Dicke model of 4 + 10 qubits with a direct dipole coupling

Qubits with Pauli matrices X, Y, Z form groups of N = 4 and 10, and Σₛ sums over group s. They couple to an untruncated mode through q = a + a† and yₛ = ΣₛXᵢ/√Nₛ. In units of a's quantum,
H = a†a + 0.125Σ₁Zᵢ + 0.5Σ₂Zᵢ + 0.6qy₁ + 0.4qy₂ + 0.5y₁y₂.
Enclose the ground energy E over all spin sectors, and ⟨q²⟩.

Bounds are rounded outwards (lower ones down, upper ones up), and product states' energies are rounded up. Gaps come from the printed numbers.

With |A|² = A†A, a†a = |a − a†|²/4 + q²/4 − 1/2, so the commuting coordinates x = (q, y₁, y₂) have the potential xᵀKx/4, with K = [1, 1.2, 0.8; 1.2, 0, 1; 0.8, 1, 0]. The qubits' splittings are Δ = 0.25, 1. If each group were an oscillator (Holstein–Primakoff), the squared frequencies would be the eigenvalues of diag(1, 0.25, 1)(K + diag(0, 0.25, 1)), so z³ − 2.0625z² − 0.125z + 0.1075 = 0 and z ≈ −0.245, 0.209, 2.10. A negative root means that ⟨X⟩ = 0 is unstable at large N, so there is no estimate. A product state with ⟨X⟩ = 0.985, −0.069, and each mode in its best Gaussian state, gives E ≤ −6.487. Ritz's method on 1705 permutation-symmetric states about ⟨X⟩ = 0 gives E ≤ −6.595, a gain of C ≈ 0.108.

From below, subtract |A|²/4 for one operator A on each mode and each qubit, as if the ground state were a Gaussian in x.
For a: A = (a − a†) + 0.897q + 1.048y₁ + 0.445y₂. Its commutator leaves (0.897 − 1)/2 = −0.0515.
For a qubit of group 1: A = −icY + 1.203(X − y₁/√4) + (0.081q + 0.115y₁ + 0.045y₂)/√4. Its own X has the weight 1.203 + (0.115 − 1.203)/4 = 0.931, so c = 0.25/0.931 ≈ 0.26853 makes the commutator supply 0.125Z. In the sum over the group, Σ(X − y/√N)² = N − y² and its cross terms cancel, so the group costs 4(c² + 1.203²)/4 ≤ 1.52.
For a qubit of group 2: A = −icY + 1.02(X − y₂/√10) + (0.432q + 0.575y₁ + 0.916y₂)/√10. Its own X has the weight 1.02 + (0.916 − 1.02)/10 = 1.0096, so c = 1/1.0096 ≈ 0.99049, and the cost is 10(c² + 1.02²)/4 ≤ 5.054.
Let W's rows be the linear forms in x that end each A. What is left of K is
K + diag(0, 1.203², 1.02²) − WᵀW = [0.002206, 0.002229, 0.001478; 0.002229, 0.005055, 0.001765; 0.001478, 0.001765, 0.001294].
That is positive semidefinite, with the nonzero pivots 0.0022, 0.0028, 2.8e-4, so E ≥ −0.0515 − 1.52 − 5.054 = −6.6255.

With more digits, and with parts of W left out:
restriction | lower bound | gap/C | time
no x in the mode's A (adiabatic) | −6.999 | 3.7 | 20 ms
W diagonal | −7.176 | 5.4 | 20 ms
no q in the qubits' A | −6.712 | 1.1 | 10 ms
no y in the mode's A | −6.951 | 3.3 | 20 ms
no restriction | −6.622 | 0.25 | 20 ms

Re-optimized squares give H + 0.05q² ≥ −6.4 and H − 0.01q² ≥ −6.69. Subtracting E ≤ −6.595 and dividing shows 3.9 ≤ ⟨q²⟩ ≤ 9.5 in the ground state, where a's vacuum has 1.

With one thing changed, and C taken afresh in each row:
change | product state's ⟨X⟩ | its energy | oscillator estimate | E | gap/C
mode–qubit couplings × 0.25 | 0.959, −0.508 | −6.005 | unstable | [−6.057, −6.025] | 1.6
× 0.5 | 0.965, −0.475 | −6.058 | unstable | [−6.121, −6.088] | 1.1
× 0.75 | 0.974, −0.39 | −6.175 | unstable | [−6.260, −6.228] | 0.60
× 1.5 | 0.999, 0.897 | −11.649 | unstable | [−11.725, −11.673] | 2.2
× 2 | 1, 0.974 | −21.711 | unstable | [−21.757, −21.724] | 2.5
each N × 4 | 0.985, −0.069 | −25.950 | unstable | [−26.079, −26.059] | 0.18
each N × 20 | 0.985, −0.069 | −129.753 | unstable | [−129.881, −129.863] | 0.16